Density-matrix bounds for HCO⁻ as the C–O bond stretches, (10e, 8o)

The model geometry is Cs, with these bond lengths in Å: C–O 1.22; C–H 1.32. Angle: H–C–O 109°. From there C–O is set to r = 1, 1.22, 1.5, 1.8 and 2.1 Å, the pieces moving rigidly. At each point H is the Coulomb Hamiltonian of 10 electrons in the 8 natural orbitals of a ¹A′ CASSCF/def2-SVP solution, with 3 inner orbitals (3 a′) kept full. This finite model is defined by its integrals in double precision, and its lower bounds say nothing about the continuum.

Orbitals at 1.22 Å (Cs labels; main atomic weights):
1 (a′): σ(C–H); C 2s 49%, H 1s 30%
2 (a′): σ(C–H); C 2p 54%, H 1s 27%
3 (a′): σ(C–O); O 2p 61%, C 2p 32%
4 (a′): on O; O 2p 86%
5 (a″): π(C–O); O 2p 71%, C 2p 29%
6 (a″): π*(C–O); C 2p 65%, O 2p 27%
7 (a′): σ*(C–H); C 2p 36%, H 1s 23%, non-valence 29%
8 (a′): σ*(C–O); C 2p 39%, O 2p 20%, C 2s 16%, non-valence 11%

E(r) is H's lowest singlet eigenvalue, in millihartree (mEh) from −113.106 hartree. The correlation energy will mean its depth below the restricted Hartree–Fock solution of H that is reached from Φ, the closed-shell determinant of these orbitals with most weight in that state. How do the lower bounds hold up along this path, and do MP2 or coupled cluster fall below them?

Energy bounds are rounded outwards (lower ones down, upper ones up), and MP2, CCSD and CCSD(T) energies towards E. The bounds' gaps, and the percentages that follow, come from the printed numbers.

⟨H⟩ is linear in the one- and two-electron density matrices (the moments), so its minimum under conditions that every state obeys is a lower bound, here certified in interval arithmetic. The minimizing moments are called the optimum. With annihilators a, occupations n = a†a and their total N, ⟨B†B⟩ ≥ 0 for any linear combination B of monomials aa (D), a†a† (Q) or a†a (G). For aaa (T1) or a†aa (T2), the three-electron terms cancel in ⟨B†B + BB†⟩ ≥ 0. The moments are spin-invariant, and obey the sum rules ⟨X(N − 10)⟩ = ⟨XS_z⟩ = 0 for X = 1 or a†a.

Full CI gives the trial state Ψ (¹A′), which is numerically exact, so the gaps below are the lower bounds' own slack.
r | natural occupations | weight of Φ | correlation energy | E ≤
1 Å | 2.00 2.00 1.99 1.98 1.97 0.03 0.03 0.01 | 0.97 | 93.7 | 6.965
1.22 Å | 2.00 1.99 1.98 1.98 1.95 0.05 0.03 0.02 | 0.95 | 113 | −113.703
1.5 Å | 1.99 1.98 1.97 1.95 1.90 0.11 0.05 0.04 | 0.90 | 139 | −60.265
1.8 Å | 1.99 1.98 1.96 1.90 1.80 0.21 0.10 0.05 | 0.83 | 171 | 20.54
2.1 Å | 2.00 1.99 1.96 1.84 1.60 0.41 0.17 0.05 | 0.71 | 184 | 76.43

Lower bounds, with each gap as a share of the correlation energy:
r | DQ | DQG | DQG+T1 | DQG+T1+T2
1 Å | −399 (433%) | 2.10 (5.2%) | 3.56 (3.6%) | 6.745 (0.23%)
1.22 Å | −645 (470%) | −121.81 (7.2%) | −119.32 (5.0%) | −114.106 (0.36%)
1.5 Å | −749 (495%) | −75.56 (11%) | −70.59 (7.4%) | −61.425 (0.83%)
1.8 Å | −873 (523%) | −2.4 (13%) | 4.42 (9.4%) | 17.18 (2.0%)
2.1 Å | −996 (583%) | 47.9 (16%) | 55.5 (11%) | 69.78 (3.6%)
mean seconds | 0.2 | 0.4 | 0.8 | 6.0

Next is the DQG optimum, uncertified. An eigenvalue is the least value of a condition's mean square over B with coefficients of norm 1 (– if above −10⁻⁵). At 2.1 Å another singlet is so close that the optimum may resemble a mixture of states.
r | DQG gap | largest difference from Ψ's occupations | T1 eigenvalue | T2 eigenvalue | gap closed by T1
1 Å | 4.865 | 0.0062 | −0.0022 | −0.0038 | 30%
1.22 Å | 8.107 | 0.014 | −0.0038 | −0.0068 | 31%
1.5 Å | 15.295 | 0.038 | −0.0084 | −0.018 | 32%
1.8 Å | 22.94 | 0.056 | −0.016 | −0.027 | 30%
2.1 Å | 28.53 | 0.044 | −0.028 | −0.044 | 27%

At 1.22 Å, Ψ has the leading weights |22222000⟩ 0.949, |22220200⟩ 0.015, |22211110⟩ 0.0089 (digits are occupations of that point's natural orbitals, in order). The DQG optimum violates T2, for example on orbitals 4 [on O], 5 [π(C–O)], 6 [π*(C–O)] and 7 [σ*(C–H)]. Take B₁ = a†₄↓a₇↑a₅↑ and B₂ = a†₇↓a₇↑a₆↑ (braces are anticommutators).
rounded mean of | Ψ | DQG
{B₁†, B₁} = (1−n₄↓)n₅↑n₇↑ + n₄↓(1−n₅↑)(1−n₇↑) = n₄↓ − n₄↓n₅↑ − n₄↓n₇↑ + n₅↑n₇↑ | 0.0238 | 0.0275
{B₂†, B₂} = n₆↑n₇↑(1−n₇↓) + (1−n₆↑)(1−n₇↑)n₇↓ | 0.0059 | 0.0031
{B₁†, B₂} = [n₇↑ + (1−n₇↑)]a†₅↑a†₇↓a₆↑a₄↓ = a†₅↑a†₇↓a₆↑a₄↓ | −0.0101 | −0.0110
In the last column the cross term's size exceeds the Cauchy–Schwarz limit √(0.0275×0.0031) = 0.0092. For B = B₁ + 2B₂, ⟨B†B + BB†⟩ = 0.0275 + 4×0.0031 − 4×0.0110 = −0.0041, against 0.0070 in Ψ. Alone, this 2×2 block gives E ≥ −121.69, closing 1.5% of the gap.

That optimum also violates T1, for example on orbitals 5 [π(C–O)], 6 [π*(C–O)] and 8 [σ*(C–O)]. For B = a₈↑a₆↑a₅↑, {B†, B} = n₅↑n₆↑n₈↑ + (1−n₅↑)(1−n₆↑)(1−n₈↑) = 1 − n₅↑ − n₆↑ − n₈↑ + n₅↑n₆↑ + n₅↑n₈↑ + n₆↑n₈↑ has the mean 0.0003 in Ψ, but −0.0006 in that optimum. Alone, this inequality gives E ≥ −121.78, closing 0.4% of the gap.

At 2.1 Å, where the DQG gap is largest in mEh, Ψ has the leading weights |22222000⟩ 0.712, |22220200⟩ 0.149, |22211110⟩ 0.048. The DQG optimum violates T1, for example on orbitals 4 [σ(C–O)], 5 [π(C–O)], 6 [π*(C–O)] and 7 [σ*(C–O)]. Take B₁ = a₆↓a₆↑a₄↑ and B₂ = a₇↑a₆↑a₅↓.
rounded mean of | Ψ | DQG
{B₁†, B₁} = n₄↑n₆↑n₆↓ + (1−n₄↑)(1−n₆↑)(1−n₆↓) = 1 − n₄↑ − n₆↑ − n₆↓ + n₄↑n₆↑ + n₄↑n₆↓ + n₆↑n₆↓ | 0.194 | 0.219
{B₂†, B₂} = n₅↓n₆↑n₇↑ + (1−n₅↓)(1−n₆↑)(1−n₇↑) | 0.004 | −0.001
{B₁†, B₂} = [n₆↑ + (1−n₆↑)]a†₄↑a†₆↓a₇↑a₅↓ = a†₄↑a†₆↓a₇↑a₅↓ | −0.019 | −0.046
The last column's −0.001 for B₂ is already impossible, and the cross term makes it worse. For B = B₁ + 3B₂, ⟨B†B + BB†⟩ = 0.219 − 9×0.001 − 6×0.046 = −0.066, against 0.116 in Ψ. Alone, this 2×2 block gives E ≥ 48.3, closing 1.4% of the gap.

That optimum also violates T2, for example on orbitals 4 [σ(C–O)], 5 [π(C–O)] and 7 [σ*(C–O)]. Take B₁ = a†₇↓a₇↑a₄↑ and B₂ = a†₅↓a₅↑a₄↑.
rounded mean of | Ψ | DQG
{B₁†, B₁} = n₄↑n₇↑(1−n₇↓) + (1−n₄↑)(1−n₇↑)n₇↓ = n₇↓ + n₄↑n₇↑ − n₄↑n₇↓ − n₇↑n₇↓ | 0.018 | 0.006
{B₂†, B₂} = n₄↑n₅↑(1−n₅↓) + (1−n₄↑)(1−n₅↑)n₅↓ | 0.005 | 0.002
{B₁†, B₂} = [n₄↑ + (1−n₄↑)]a†₅↓a†₇↑a₇↓a₅↑ = a†₅↓a†₇↑a₇↓a₅↑ | 0.006 | 0.015
In the last column the cross term's size exceeds the Cauchy–Schwarz limit √(0.006×0.002) = 0.003. For B = B₁ − B₂, ⟨B†B + BB†⟩ = 0.006 + 0.002 − 2×0.015 = −0.022, against 0.011 in Ψ. Alone, this 2×2 block gives E ≥ 48.3, closing 1.4% of the gap.

MP2, CCSD (iterated from the CISD amplitudes) and CCSD(T) are floating-point values for the same H, on the restricted Hartree–Fock solution that Φ relaxes to. A value below a lower bound is marked with the first rung that shows it. A ? means that the printed bounds do not decide. Unmarked values lie above E.
r | HOMO–LUMO gap (hartree) | MP2 | CCSD | CCSD(T)
1 Å | 0.76 | 12.3 | 7.97 | 7.28
1.22 Å | 0.65 | −108.6 | −111.7 | −113.15
1.5 Å | 0.53 | −43.3 | −54.6 | −59.27
1.8 Å | 0.46 | 76.2 | 33.0 | 18.5 ?
2.1 Å | 0.41 | 198.1 | 90.6 | 35.5 < DQG
CCSD(T) is below this H's exact energy at 2.1 Å, by at least 69.78 − 35.5 = 34.28 mEh (19% of the correlation energy).

One point's lower bound and another's upper bound enclose E(2.1 Å) − E(1.22 Å), which the trial energies put at 190.133.
conditions | at least | at most | width over that
DQG | 47.9 − (−113.703) = 161.603 | 76.43 − (−121.81) = 198.24 | 19%
DQG+T1 | 55.5 − (−113.703) = 169.203 | 76.43 − (−119.32) = 195.75 | 14%
DQG+T1+T2 | 69.78 − (−113.703) = 183.483 | 76.43 − (−114.106) = 190.536 | 3.7%
DQG proves that 1.22 Å is the lowest of these points in this orbital space, whereas DQ cannot rule out 1 Å, 1.5 Å, 1.8 Å or 2.1 Å.